Choosing operators to bound an ionization energy: 5 electrons in 6 orbitals of the radical [BeH][CH]N

The radical CH₄BeN (SMILES [BeH][CH]N). Bond lengths in Å: Be–C 1.66; C–N 1.39. We keep 5 electrons in 6 localized ROHF/cc-pVDZ orbitals of the doublet, and freeze the other 16. Filled in the mean field: 1 = σ(Be–C), 2 = π(C–N). Half filled: 3 = p(Be) + p(C) − p(N). Empty: 4 = p(Be), 5 = π*(Be–C), 6 = σ*(Be–C).

Let a_p and b_p remove an up and a down electron from orbital p, and E_pq = a_p†a_q + b_p†b_q. Then H = Σ h_pq E_pq + ½ Σ (pq|rs) (E_pq E_rs − δ_qr E_ps) is defined by these rounded integrals, with h_pq = h_qp and (pq|rs) = (qp|rs) = (rs|pq). Any others are set to zero. That can drop small repulsion integrals, apart from their mean field, which we add to h. With that and the rounding, this H is only a model of the active space. Energies are in millihartree.
h11 = −2224, h22 = −1962, h33 = −1720, h44 = −1103, h55 = −1207, h66 = −1264, h12 = 23, h13 = 1, h14 = 13, h16 = 282, h23 = −65, h24 = 6, h25 = 78, h26 = 5, h35 = 248, h36 = −8, h46 = 33
(11|11) = 634, (11|22) = 304, (11|33) = 437, (11|44) = 329, (11|55) = 366, (11|66) = 511, (22|22) = 573, (22|33) = 354, (22|44) = 187, (22|55) = 234, (22|66) = 271, (33|33) = 405, (33|44) = 256, (33|55) = 315, (33|66) = 379, (44|44) = 371, (44|55) = 314, (44|66) = 325, (55|55) = 348, (55|66) = 351, (66|66) = 451
(12|12) = 8, (13|13) = 57, (14|14) = 18, (15|15) = 16, (16|16) = 108, (23|23) = 72, (25|25) = 16, (34|34) = 5, (35|35) = 70, (36|36) = 22, (45|45) = 16, (46|46) = 36, (56|56) = 35
(11|16) = −105, (11|23) = 71, (11|25) = −36, (11|35) = −58, (22|14) = −6, (22|16) = −52, (22|23) = −94, (22|24) = −6, (22|25) = 17, (22|26) = −5, (22|35) = −83, (22|36) = 5, (22|46) = −12, (33|16) = −73, (33|23) = 36, (33|25) = −28, (33|35) = −75, (44|16) = 32, (44|23) = 27, (44|35) = 33, (55|16) = −8, (55|23) = 40, (55|25) = −15, (66|16) = −70, (66|23) = 57, (66|25) = −28, (66|35) = −34
(12|13) = 19, (12|56) = 11, (13|15) = −5, (13|56) = 36, (14|46) = 24, (15|26) = 5, (15|36) = 18, (15|56) = 7, (16|23) = −21, (16|25) = 22, (16|35) = 65, (23|25) = −29, (23|35) = −9, (25|35) = 19, (26|36) = 7, (34|45) = 7, (36|56) = 7

Let E₁ be the lowest energy of this finite-basis H for 5 electrons with total spin 1/2 (sector 1), and E₂ that for 4 electrons with total spin 1 (sector 2), in the same orbitals. To bound E₂ − E₁ we need both energies from both sides. ⟨H⟩ is linear in the moments γ_pq = ⟨E_pq⟩ and Γ(pq|rs) = ⟨E_pq E_rs⟩ − δ_qr γ_ps, the spin-free one- and two-electron reduced density matrices (RDMs). As H is real, we can take the state to be real, with γ_pq = γ_qp and Γ(pq|rs) = Γ(rs|pq) = Γ(qp|sr). Minimizing ⟨H⟩ over all values of the moments that meet a chosen set of necessary conditions is a semidefinite program, and gives a lower bound (the variational 2-RDM method, or bootstrap).

Our operators are the excitations E_pq, the triplet excitations M_pq = √6 b_p†a_q, the singlet pairs S_pq = b_q a_p + b_p a_q, the triplet pairs T_pq = √6 a_q a_p, the hole pairs S† and T†, and c_p = √2 a_p and c†. The square roots only clear fractions. Averaging a state over all directions of its spin leaves γ and Γ unchanged, so we always do so, for trial states too. Then γ and Γ determine the averages of our operators' products. Normal ordering gives
⟨S_pq†S_rs⟩ = Γ(pr|qs) + Γ(ps|qr)
⟨T_pq†T_rs⟩ = Γ(pr|qs) − Γ(ps|qr)

The N-representability conditions that we impose are:
- Sum rules, two for the number of electrons and one for the total spin: in sector 1, Σ γ_pp = 5, Σ_r Γ(pq|rr) = 4γ_pq and Σ Γ(pq|qp) = −4, and in sector 2, Σ γ_pp = 4, Σ_r Γ(pq|rr) = 3γ_pq and Σ Γ(pq|qp) = −4.
- Box bounds: 0 ≤ γ_pp ≤ 2, 0 ≤ Γ(pp|qq) ≤ 4, and any other γ is within ±1 and Γ within ±2.
- ⟨A†A⟩ ≥ 0 for each single operator A above.
- The square O†O has ⟨O†O⟩ ≥ 0 for every real combination O of the operators in a chosen basis, so that their moment matrix ⟨A†B⟩ is positive semidefinite. It has a block for each type of operator, and the constant 1 counts as type E. Complete blocks give the P (S, T), Q (S†, T†) and G (E, M) conditions.

This H is small enough to diagonalize, so we do that first. To make a trial state for each sector, we take the main kets of its exact lowest state, and optimize and round their amplitudes. Each trial state, which we don't normalize, gives an upper bound. In its kets, pq creates the singlet pair a_p†b_q† + a_q†b_p†, pp creates a_p†b_p†, and a lone p creates a_p†.
ψ₁ = 200|11 22 3⟩ − 13|22 66 3⟩ + 8|11 22 5⟩ − 8|16 22 5⟩ − 7|11 33 5⟩ + 5|11 55 2⟩ + 4|22 56 1⟩ + 3|11 23 5⟩ − 3|11 33 2⟩ − 3|11 55 3⟩ − 3|16 33 2⟩ − 3|22 55 3⟩ − 2|16 25 3⟩ − 2|22 44 3⟩ + |12 56 3⟩
Its energy is U₁ ≈ −6248.998, and its correlation energy, counted from its first ket, is 17.0. The orbitals hold 1.98, 1.99, 0.99, 0.00, 0.01 and 0.01 electrons, each rounded separately.

ψ₂ = 100|11 2 3⟩ − 20|11 2 5⟩ + 18|22 1 3⟩ − 6|66 2 3⟩ − 4|16 2 3⟩ − 3|22 1 5⟩ − 3|33 1 2⟩ − 2|16 2 5⟩ + 2|22 3 6⟩ − 2|56 1 2⟩ + 2|66 2 5⟩ − |14 2 3⟩ + |16 3 5⟩ − |44 2 3⟩ − |55 2 3⟩
Its energy is U₂ ≈ −5832.310, and its correlation energy, counted from the determinant of its most occupied natural orbitals, is 9.8. The orbitals hold 1.95, 1.03, 0.96, 0.00, 0.04 and 0.01 electrons, each rounded separately. We also solve each sector with complete blocks beforehand, and use those bounds and the exact energies to decide when to stop.

Each sector's gap is its U minus its lower bound, a gain is a rise of that bound, and the window on E₂ − E₁ is the sum of the two gaps. We use one basis for both sectors. We start with these operators in the basis:
Complete blocks: E, M, S†, T†
The bounds are then −6259.40 and −5844.11.

At each step we look for single operators or groups of up to three that would rule out either sector's minimizer, and shortlist them by cheap estimates that use the trial states. We try each candidate by solving both sectors again, and keep the one that narrows the window most per operator. Those that we show or work through are picked afterwards: the winner, the best for each sector alone, and a sample that favours the better ones. We give each with the lowest eigenvalue that its block would have at each sector's minimizer. It can gain only where that is negative. Choices are made before rounding, and ties or very near ties are broken arbitrarily. Gains, losses and computed bounds follow from the rounded gaps, so a very small gain or loss shows as zero. Moments, matrix entries, weights and other diagnostics are each rounded from unrounded values, so they can disagree in the last digits, or show as zero when small. Numbers are computed in floating point unless they are called proved. Proved bounds are rounded outwards, and their differences come from the printed numbers. By the minimizer we mean the optimal moments, taken near their analytic centre if they aren't unique.

Step 1. The gaps are 10.40 and 11.80. We try 17 candidates, and show 9.
The minimizer in sector 1 has Γ(35|35) = −0.17 (0.00 in ψ₁; coefficient 70 in ⟨H⟩, counting every term with this moment), Γ(33|33) = 0 and Γ(55|55) = 0. For O = S33 + S55,
⟨O†O⟩ = 2Γ(33|33) + 2Γ(55|55) + 4Γ(35|35) = 0.00 + 0.00 − 0.68 = −0.68, against 0.009 in ψ₁.
add | eigenvalue in sector 1 | in sector 2 | gain in sector 1 | in sector 2
S11, S33, S66 | −0.15 | −0.13 | 0.90 | 1.76
S11, S44 | −0.0050 | −0.0078 | 0.18 | 0.32
S11, S66 | −0.0064 | −0.043 | 0.08 | 1.20
S13, S15 | 0.031 | −0.014 | 0.00 | 0.46
S13, S56 | −0.0045 | −0.016 | 0.06 | 0.72
S23, S44, S55 | −0.030 | −0.061 | 0.19 | 0.55
S33, S44, S66 | −0.16 | −0.11 | 0.89 | 0.48
S33, S55 | −0.35 | −0.084 | 4.91 | 0.36
S35, S55 | −0.041 | −0.0068 | 1.29 | 0.10
We keep S33 and S55.

The dual solution is a certificate: it writes ⟨H⟩ as the bound plus nonnegative terms, such as weighted squares. A term's slack is its value in ψ, so the slacks add up to the gap and show where the bound, or ψ, falls short. In a tight certificate, an operator's square can therefore have a large weight only if the operator nearly annihilates ψ. A certificate's split into squares isn't unique, so squares that we quote in different places can come from different splits.

Step 2. The gaps are 5.49 and 11.44. We try 22 candidates, and show 7.
Sector 1. Slack in each block or other part of the certificate, leaving out any that rounds to zero: single operators 0.1, E 2.9, M 1.7, S 0.1, S† 0.7.
Sector 1. Terms with most slack, taking at most one from each block: the square of E36 + 0.97 E15 + 0.61 E26 − 0.21 E21 + … with weight 44 has 1.1; the square of M15 − 0.75 M21 + 0.63 M36 + 0.59 M26 + … with weight 23 has 0.6; the square of S11† + 0.61 S22† − 0.34 S23† + 0.32 S33† + … with weight 46 has 0.5.
Sector 2. Slack by part: single operators 0.9, E 7.1, M 0.6, S† 2.8.
Sector 2. Terms with most slack: the square of E16 + 0.5 E35 − 0.45 E66 + 1.61 + … with weight 209 has 2.4; the square of S11† + 0.37 S23† − 0.34 S16† + 0.21 S33† + … with weight 63 has 1.3.
The minimizer in sector 2 has Γ(56|65) = −0.032 (0.001 in ψ₂; coefficient 35 in ⟨H⟩), Γ(33|33) = 0, Γ(35|36) = 0.0021 and Γ(55|66) = 0.032. For O = S33 − S56,
⟨O†O⟩ = 2Γ(33|33) + [Γ(55|66) + Γ(56|65)] − 4Γ(35|36) = 0.0000 + 0.0000 − 0.0084 = −0.0084, against 0.00046 in ψ₂.
add | eigenvalue 1 | eigenvalue 2 | gain 1 | gain 2
S15 | −0.000020 | −0.0084 | 0.00 | 0.12
S23 | −0.0019 | −0.049 | 0.03 | 0.36
S35 | −0.014 | −0.029 | 0.09 | 0.67
S46 | −0.0017 | −0.0041 | 0.00 | 0.00
S56 | −0.00059 | −0.0049 | 0.00 | 0.00
S66 | −0.13 | −0.10 | 0.64 | 0.36
T34, T45 | −0.0064 | 0.0043 | 0.05 | 0.00
We keep S66, which takes a singlet pair from σ*(Be–C). Since S66 takes an electron from the nearly empty σ*(Be–C), it nearly annihilates ψ₁, and its square averages to only 0.017 there. The new certificate in sector 1 has S66 in the square of S55 + S33 + 0.34 S66, with weight 13, and its cross terms with S66 supply 17 of the coefficient 22 of Γ(36|36) in ⟨H⟩.

Step 3. The gaps are 4.85 and 11.08. We try 24 candidates, and show 8.
Sector 2. The off-diagonal moments that lower the minimizer's energy most, relative to ψ₂, are Γ(11|35) = −0.28 (−0.37 in ψ₂; coefficient −116 in ⟨H⟩), Γ(22|23) = 0.05 (0.00 in ψ₂; coefficient −188 in ⟨H⟩) and Γ(16|16) = −0.20 (−0.12 in ψ₂; coefficient 108 in ⟨H⟩).
The minimizer in sector 2 has Γ(66|66) = 0 (0.007 in ψ₂), Γ(16|46) = 0.0039 (0.0011 in ψ₂; coefficient 0 in ⟨H⟩), Γ(14|41) = −0.009 (0.000 in ψ₂; coefficient 18 in ⟨H⟩) and Γ(11|44) = 0.009. For O = S14 − S66,
⟨O†O⟩ = [Γ(11|44) + Γ(14|41)] + 2Γ(66|66) − 4Γ(16|46) = 0.0000 + 0.0000 − 0.0156 = −0.0156, against 0.011 in ψ₂.
add | eigenvalue 1 | eigenvalue 2 | gain 1 | gain 2
S11 | −0.015 | −0.049 | 0.17 | 1.56
S11, S44 | −0.16 | −0.090 | 0.80 | 2.11
S13 | −0.000020 | −0.0076 | 0.00 | 0.12
S14 | −0.000022 | −0.0085 | 0.00 | 0.15
S16 | −0.00019 | −0.0037 | 0.00 | 0.09
S25 | −0.000083 | −0.022 | 0.00 | 0.45
S36 | −0.00048 | −0.013 | 0.00 | 0.05
S44 | −0.15 | −0.050 | 0.33 | 0.28
We keep S11, which takes a singlet pair from σ(Be–C). To see why S66 and S11 go together, note that S66|66 2 3⟩ = S11|11 2 3⟩. These kets have amplitudes −6 and 100 in ψ₂, so they cancel in S66 + 0.06 S11. Its square averages to 0.00024 in ψ₂, against 0.015 for S66 alone. The new certificate in sector 2 has S11 in the square of S66 + 0.23 S55 + 0.15 S33 + 0.1 S11, with weight 49, and its cross terms with S11 supply 19 of the coefficient 108 of Γ(16|16) in ⟨H⟩.

Step 4. The gaps are 4.68 and 9.52. We try 23 candidates, and show 8.
The minimizer in sector 1 has Γ(34|34) = −0.08 (0.00 in ψ₁; coefficient 5 in ⟨H⟩), Γ(33|33) = 0.01 and Γ(44|44) = 0. For O = S44 + 0.9 S33,
⟨O†O⟩ = 2Γ(44|44) + 1.62Γ(33|33) + 3.6Γ(34|34) = 0.00 + 0.02 − 0.29 = −0.27, against 0.006 in ψ₁.
add | eigenvalue 1 | eigenvalue 2 | gain 1 | gain 2
S22 | −0.0019 | −0.010 | 0.04 | 0.21
S23 | −0.0022 | −0.080 | 0.03 | 0.60
S25 | −0.00038 | −0.020 | 0.00 | 0.38
S26 | −0.000030 | −0.0048 | 0.00 | 0.06
S35 | −0.022 | −0.028 | 0.21 | 0.71
S44 | −0.15 | −0.053 | 0.63 | 0.55
S56 | −0.0010 | −0.011 | 0.00 | 0.02
T16, T26 | −0.000052 | −0.0012 | 0.00 | 0.06
We keep S44, which takes a singlet pair from p(Be). Since S44 takes an electron from the nearly empty p(Be), it nearly annihilates ψ₁, and its square averages to only 0.0004 there. The new certificate in sector 1 has S44 in the square of S44 + 0.33 S66 + 0.2 S55 + 0.05 S11 + …, with weight 33, and its cross terms with S44 supply 6.9 of the coefficient 18 of Γ(14|14) in ⟨H⟩.

Step 5. The gaps are 4.05 and 8.97. We try 22 candidates, and show 9.
The minimizer in sector 2 has Γ(11|66) = 0 (0.005 in ψ₂). For A = T16 and B = T25,
⟨A†A⟩ = Γ(11|66) − Γ(16|61) = 0
⟨A†B⟩ = Γ(12|65) − Γ(15|62) = −0.0068, ⟨B†B⟩ = Γ(22|55) − Γ(25|52) = 0.092
So O = A + 0.1B has ⟨O†O⟩ = −0.00044, against 0.0019 in ψ₂.
add | eigenvalue 1 | eigenvalue 2 | gain 1 | gain 2
S13 | −0.000040 | −0.0071 | 0.00 | 0.12
S14 | −0.00010 | −0.0045 | 0.00 | 0.09
S16 | −0.0025 | −0.020 | 0.04 | 0.46
S24 | −0.000011 | −0.0014 | 0.00 | 0.00
S25 | −0.00065 | −0.019 | 0.01 | 0.34
S35 | −0.023 | −0.027 | 0.18 | 0.77
T14, T16 | −0.000023 | −0.0042 | 0.00 | 0.02
T16, T25 | −0.00016 | −0.00050 | 0.01 | 0.04
T16, T35 | −0.0027 | −0.00036 | 0.07 | 0.03
We keep S35.

Step 6. The gaps are 3.87 and 8.20. We try 22 candidates, and show 8.
Sector 2. Slack by part: single operators 1.3, E 4.2, M 0.5, S 0.4, S† 1.8.
The minimizer in sector 2 has Γ(36|63) = −0.029 (−0.005 in ψ₂; coefficient 22 in ⟨H⟩), Γ(33|36) = 0.0037 (0.0011 in ψ₂; coefficient 0 in ⟨H⟩), Γ(33|33) = 0.001 and Γ(33|66) = 0.029. For O = S36 − 0.9 S33,
⟨O†O⟩ = [Γ(33|66) + Γ(36|63)] + 1.62Γ(33|33) − 3.6Γ(33|36) = 0.0000 + 0.0016 − 0.0133 = −0.0117, against 0.0036 in ψ₂.
add | eigenvalue 1 | eigenvalue 2 | gain 1 | gain 2
S13, S56 | −0.010 | −0.033 | 0.20 | 1.41
S14 | −0.000048 | −0.0050 | 0.00 | 0.07
S15 | −0.000011 | −0.0087 | 0.00 | 0.18
S16 | −0.0045 | −0.017 | 0.09 | 0.38
S22 | −0.0031 | −0.0093 | 0.07 | 0.20
S23 | −0.0035 | −0.063 | 0.05 | 0.42
S36 | −0.00067 | −0.0080 | 0.00 | 0.07
T14, T16 | −0.000015 | −0.0040 | 0.00 | 0.04
We keep S13 and S56. Note that S56|56 1 2⟩ = 2 S13|11 2 3⟩ and S56|16 2 5⟩ = S13|11 2 3⟩. In ψ₂, |56 1 2⟩, |16 2 5⟩ and |11 2 3⟩ have amplitudes −2, −2 and 100, so they cancel in S56 + 0.06 S13. Its square averages to 0.00038 in ψ₂, against 0.0038 for S56 alone. The new certificate in sector 2 has S13 in the square of S56 + 0.18 S33 + 0.11 S13 + 0.04 S66 + …, with weight 87, and its cross terms with S13 supply 19 of the coefficient 36 of Γ(15|36) in ⟨H⟩.

Step 7. The gaps are 3.67 and 6.79. We try 20 candidates, and show 8.
The minimizer in sector 2 has Γ(14|61) = 0.005 (0.001 in ψ₂; coefficient 0 in ⟨H⟩) and Γ(11|66) = 0 (0.005 in ψ₂). For A = T16 and B = T14,
⟨A†A⟩ = Γ(11|66) − Γ(16|61) = 0
⟨A†B⟩ = Γ(11|46) − Γ(14|61) = −0.0079, ⟨B†B⟩ = Γ(11|44) − Γ(14|41) = 0.009
So O = A + 0.6B has ⟨O†O⟩ = −0.0062, against 0.0011 in ψ₂.
add | eigenvalue 1 | eigenvalue 2 | gain 1 | gain 2
S14 | −0.000029 | −0.0047 | 0.00 | 0.06
S16 | −0.0046 | −0.017 | 0.10 | 0.49
S23 | −0.0092 | −0.070 | 0.19 | 0.37
S24 | −0.000038 | −0.0023 | 0.00 | 0.00
S25 | −0.0016 | −0.014 | 0.02 | 0.22
S36 | −0.0028 | −0.0085 | 0.02 | 0.12
T14, T16 | −0.000001 | −0.0046 | 0.00 | 0.03
T16, T25, T35 | −0.0033 | −0.0023 | 0.14 | 0.13
We keep S16, which takes a singlet pair from σ(Be–C) and σ*(Be–C). Note that S16|16 2 3⟩ = S11|11 2 3⟩. These kets have amplitudes −4 and 100 in ψ₂, so they cancel in S16 + 0.04 S11. Its square averages to 0.0057 in ψ₂, against 0.010 for S16 alone. The new certificate in sector 2 has S16 in the square of S16 + 0.55 S35 + 0.32 S44 + 0.07 S11 + …, with weight 40, and its cross terms with S16 supply 44 of the coefficient 72 of Γ(13|65) in ⟨H⟩.

Step 8. The gaps are 3.57 and 6.30. We try 19 candidates, and show 9.
Sector 1. Terms with most slack: the square of E16 + 0.48 E35 − 0.46 E33 + 2.12 + … with weight 243 has 0.5; the square of S22† + 0.64 S11† − 0.47 S23† + 0.29 S33† + … with weight 64 has 0.34; the square of M21 + 0.69 M65 + 0.51 M56 + 0.43 M13 + … with weight 20 has 0.27.
Sector 2. Off the diagonal, the energy is lowered most by Γ(11|35) = −0.32 (−0.37 in ψ₂; coefficient −116 in ⟨H⟩), Γ(16|16) = −0.16 (−0.12 in ψ₂; coefficient 108 in ⟨H⟩) and Γ(22|35) = −0.170 (−0.193 in ψ₂; coefficient −166 in ⟨H⟩).
The minimizer in sector 1 has Γ(13|65) = −0.006 (−0.001 in ψ₁; coefficient 72 in ⟨H⟩). For A = T16 and B = T35,
⟨A†A⟩ = Γ(11|66) − Γ(16|61) = 0
⟨A†B⟩ = Γ(13|65) − Γ(15|63) = −0.0053, ⟨B†B⟩ = Γ(33|55) − Γ(35|53) = 0.012
So O = A + 0.4B has ⟨O†O⟩ = −0.0023, against 0.0017 in ψ₁.
add | eigenvalue 1 | eigenvalue 2 | gain 1 | gain 2
S12 | −0.00053 | −0.0029 | 0.03 | 0.15
S23 | −0.010 | −0.074 | 0.20 | 0.42
S26 | −0.00013 | −0.0043 | 0.00 | 0.09
S34 | −0.00029 | −0.0029 | 0.00 | 0.03
S45 | −0.0010 | −0.0041 | 0.00 | 0.01
S46 | −0.0028 | −0.0057 | 0.00 | 0.05
T14, T16, T35 | −0.0020 | −0.0061 | 0.07 | 0.09
T16, T25 | −0.00022 | −0.00034 | 0.01 | 0.02
T16, T35 | −0.0020 | −0.00084 | 0.07 | 0.05
We keep S23. Note that S23|22 1 3⟩ = −S13|11 2 3⟩. These kets have amplitudes 18 and 100 in ψ₂, so they cancel in S23 + 0.18 S13. Its square averages to 0.0010 in ψ₂, against 0.031 for S23 alone. The new certificate in sector 2 has S23 in the square of S16 − 0.75 S55 − 0.46 S66 − 0.4 S23 − 0.08 S13 + …, with weight 15, and its cross terms with S23 supply 18 of the coefficient 38 of Γ(25|35) in ⟨H⟩.

Step 9. The gaps are 3.37 and 5.88. We try 19 candidates, and show 9.
The minimizer in sector 2 has Γ(36|63) = −0.025 (−0.005 in ψ₂; coefficient 22 in ⟨H⟩), Γ(33|36) = 0.0061 (0.001 in ψ₂; coefficient 0 in ⟨H⟩), Γ(33|33) = 0.003 and Γ(33|66) = 0.025. For O = S36 − 0.8 S33,
⟨O†O⟩ = [Γ(33|66) + Γ(36|63)] + 1.28Γ(33|33) − 3.2Γ(33|36) = 0.0000 + 0.0038 − 0.0195 = −0.0157, against 0.0035 in ψ₂.
add | eigenvalue 1 | eigenvalue 2 | gain 1 | gain 2
S12 | −0.0011 | −0.0042 | 0.09 | 0.22
S14 | −0.00011 | −0.0016 | 0.01 | 0.04
S15, S25, S26 | −0.00094 | −0.014 | 0.03 | 0.46
S22 | −0.0031 | −0.0071 | 0.08 | 0.25
S25 | −0.00012 | −0.0067 | 0.01 | 0.14
S34 | −0.00043 | −0.0030 | 0.01 | 0.04
S36 | −0.0027 | −0.012 | 0.03 | 0.14
S46 | −0.0015 | −0.0036 | 0.01 | 0.05
T16, T35 | −0.0025 | −0.00054 | 0.09 | 0.03
We keep S22, which takes a singlet pair from π(C–N).

Step 10. The gaps are 3.29 and 5.63. We try 17 candidates, and show 8.
Sector 2. Slack by part: single operators 1.0, E 2.4, M 0.3, S 0.6, S† 1.3.
Sector 2. Terms with most slack: the square of E16 − 0.46 E66 − 0.39 E11 + 1.58 + … with weight 228 has 0.9; the square of S26 with weight 68 has 0.5.
The minimizer in sector 2 has Γ(15|26) = −0.019 (0.009 in ψ₂; coefficient 10 in ⟨H⟩) and Γ(16|25) = −0.042 (−0.018 in ψ₂; coefficient 44 in ⟨H⟩). For A = S56, B = S12, C = S13 and D = S22,
⟨A†A⟩ = Γ(55|66) + Γ(56|65) = 0.0071
⟨A†B⟩ = Γ(15|26) + Γ(16|25) = −0.061, ⟨B†B⟩ = Γ(11|22) + Γ(12|21) = 1.01
⟨A†C⟩ = Γ(15|36) + Γ(16|35) = −0.078, ⟨B†C⟩ = Γ(11|23) + Γ(12|31) = 0.02, ⟨C†C⟩ = Γ(11|33) + Γ(13|31) = 0.85
⟨A†D⟩ = 2Γ(25|26) = 0.001, ⟨B†D⟩ = 2Γ(12|22) = −0.36, ⟨C†D⟩ = 2Γ(12|32) = 0.00, ⟨D†D⟩ = 2Γ(22|22) = 0.35
So O = A + 0.1B + 0.1C + 0.1D has ⟨O†O⟩ = −0.0052, against 0.0050 in ψ₂.
add | eigenvalue 1 | eigenvalue 2 | gain 1 | gain 2
S12 | −0.0012 | −0.0071 | 0.09 | 0.27
S12, S15, S36 | −0.0029 | −0.011 | 0.13 | 0.56
S25 | −0.00055 | −0.0054 | 0.00 | 0.13
S26 | −0.00011 | −0.0068 | 0.00 | 0.14
S36 | −0.0017 | −0.011 | 0.01 | 0.12
S46 | −0.0014 | −0.0039 | 0.00 | 0.04
T16, T26 | −0.000033 | −0.00041 | 0.00 | 0.03
T16, T35 | −0.0023 | −0.00083 | 0.09 | 0.04
We keep S12, which takes a singlet pair from σ(Be–C) and π(C–N).

Step 11. The gaps are 3.20 and 5.36. We try 16 candidates, and show 6.
The minimizer in sector 2 has Γ(26|62) = −0.021 (−0.006 in ψ₂; coefficient 0 in ⟨H⟩). For A = S26 and B = S12,
⟨A†A⟩ = Γ(22|66) + Γ(26|62) = 0
⟨A†B⟩ = Γ(12|26) + Γ(16|22) = −0.061, ⟨B†B⟩ = Γ(11|22) + Γ(12|21) = 1.01
So O = A + 0.06B has ⟨O†O⟩ = −0.0037, against 0.0069 in ψ₂.
add | eigenvalue 1 | eigenvalue 2 | gain 1 | gain 2
S14 | −0.00016 | −0.0017 | 0.00 | 0.03
S15, S36 | −0.0021 | −0.012 | 0.04 | 0.29
S24 | −0.00040 | −0.0018 | 0.01 | 0.04
S26 | −0.00010 | −0.0072 | 0.00 | 0.24
S36 | −0.0013 | −0.011 | 0.01 | 0.11
T16, T35 | −0.0026 | −0.0010 | 0.09 | 0.04
We keep S26, which takes a singlet pair from π(C–N) and σ*(Be–C). The new certificate in sector 2 has S26 in the square of S26 + 0.06 S23 + 0.03 S12 + …, with weight 87, and its cross terms with S26 supply all of the coefficient 10 of Γ(22|36) in ⟨H⟩.

Step 12. The gaps are 3.20 and 5.12. We try 15 candidates, and show 10.
The minimizer in sector 2 has Γ(11|66) = 0.0040 (0.0053 in ψ₂) and Γ(12|65) = −0.004 (0.000 in ψ₂; coefficient 22 in ⟨H⟩). For A = T16 and B = T25,
⟨A†A⟩ = Γ(11|66) − Γ(16|61) = 0
⟨A†B⟩ = Γ(12|65) − Γ(15|62) = −0.0040, ⟨B†B⟩ = Γ(22|55) − Γ(25|52) = 0.072
So O = A + 0.06B has ⟨O†O⟩ = −0.00022, against 0.0014 in ψ₂.
add | eigenvalue 1 | eigenvalue 2 | gain 1 | gain 2
S15 | −0.0012 | −0.0040 | 0.04 | 0.12
S15, S36 | −0.0026 | −0.0059 | 0.06 | 0.23
S25 | −0.00048 | −0.0072 | 0.01 | 0.17
S45 | −0.00088 | −0.0041 | 0.01 | 0.01
S46 | −0.0015 | −0.0063 | 0.01 | 0.03
T16, T25 | −0.000047 | −0.00022 | 0.01 | 0.01
T16, T25, T35 | −0.0030 | −0.0015 | 0.12 | 0.08
T16, T26 | −0.000031 | −0.00045 | 0.00 | 0.03
T16, T35 | −0.0026 | −0.0012 | 0.09 | 0.05
T34, T45 | −0.0029 | 0.0023 | 0.06 | 0.00
We keep S25, which takes a singlet pair from π(C–N) and π*(Be–C).

With 14 operators added, the gaps are 3.19 and 4.95. We stop here, because little is left to gain in this way. Complete blocks would leave 2.827 and 4.02. This is what each of the earlier choices is now worth:
operators | loss in sector 1 if removed | in sector 2
S33, S55 | 6.24 | 2.30
S66 | 1.42 | 2.43
S11 | 0.82 | 2.29
S44 | 0.58 | 0.59
S35 | 0.28 | 0.64
S13, S56 | 0.43 | 1.43
S16 | 0.14 | 0.38
S23 | 0.23 | 0.44
S22 | 0.08 | 0.27
S12 | 0.10 | 0.37
S26 | 0.01 | 0.28

The sum-of-squares certificate for the conditions that we chose, rounded to rational numbers and verified in exact arithmetic, proves E₁ ≥ −6252.20. These are some of its main squares:
weight | operator | slack
352 | E16 − 0.27 E66 − 0.25 E11 + 1.17 + … | 0.35
71 | E11 + 0.92 E66 − 0.5 E35 − 2.49 + … | 0.13
53 | S66 + 0.29 S55 + 0.22 S44 − 0.14 S35 + … | 0.07
34 | M16 + 0.29 M11 − 0.23 M55 − 0.2 M23 + … | 0.13
The sum E11 + E66 counts the electrons in σ(Be–C) and σ*(Be–C) together, and that number fluctuates much less than its parts: its variance is 0.0013 in ψ₁, against 0.023 for E66 alone.

The sum-of-squares certificate for the conditions that we chose, rounded to rational numbers and verified in exact arithmetic, proves E₂ ≥ −5837.27. These are some of its main squares:
weight | operator | slack
283 | E16 − 0.4 E66 − 0.31 E11 + 1.33 + … | 0.7
83 | S23† − 0.2 S25† + 0.16 S33† + 0.13 S11† + … | 0.4
57 | S11† − 0.29 S16† + 0.18 S33† − 0.15 S12† + … | 0.2
10 | M35 + 0.89 M16 − 0.74 M55 − 0.6 M66 + … | 0.3

With the trial states, we have proved −6252.20 ≤ E₁ ≤ −6248.99 and −5837.27 ≤ E₂ ≤ −5832.30, and so 411.72 ≤ E₂ − E₁ ≤ 419.90. In particular, sector 1 is the lower. This holds for this rounded H, and is not a bound for the real molecule. Our earlier diagonalization gave E₂ − E₁ ≈ 416.46.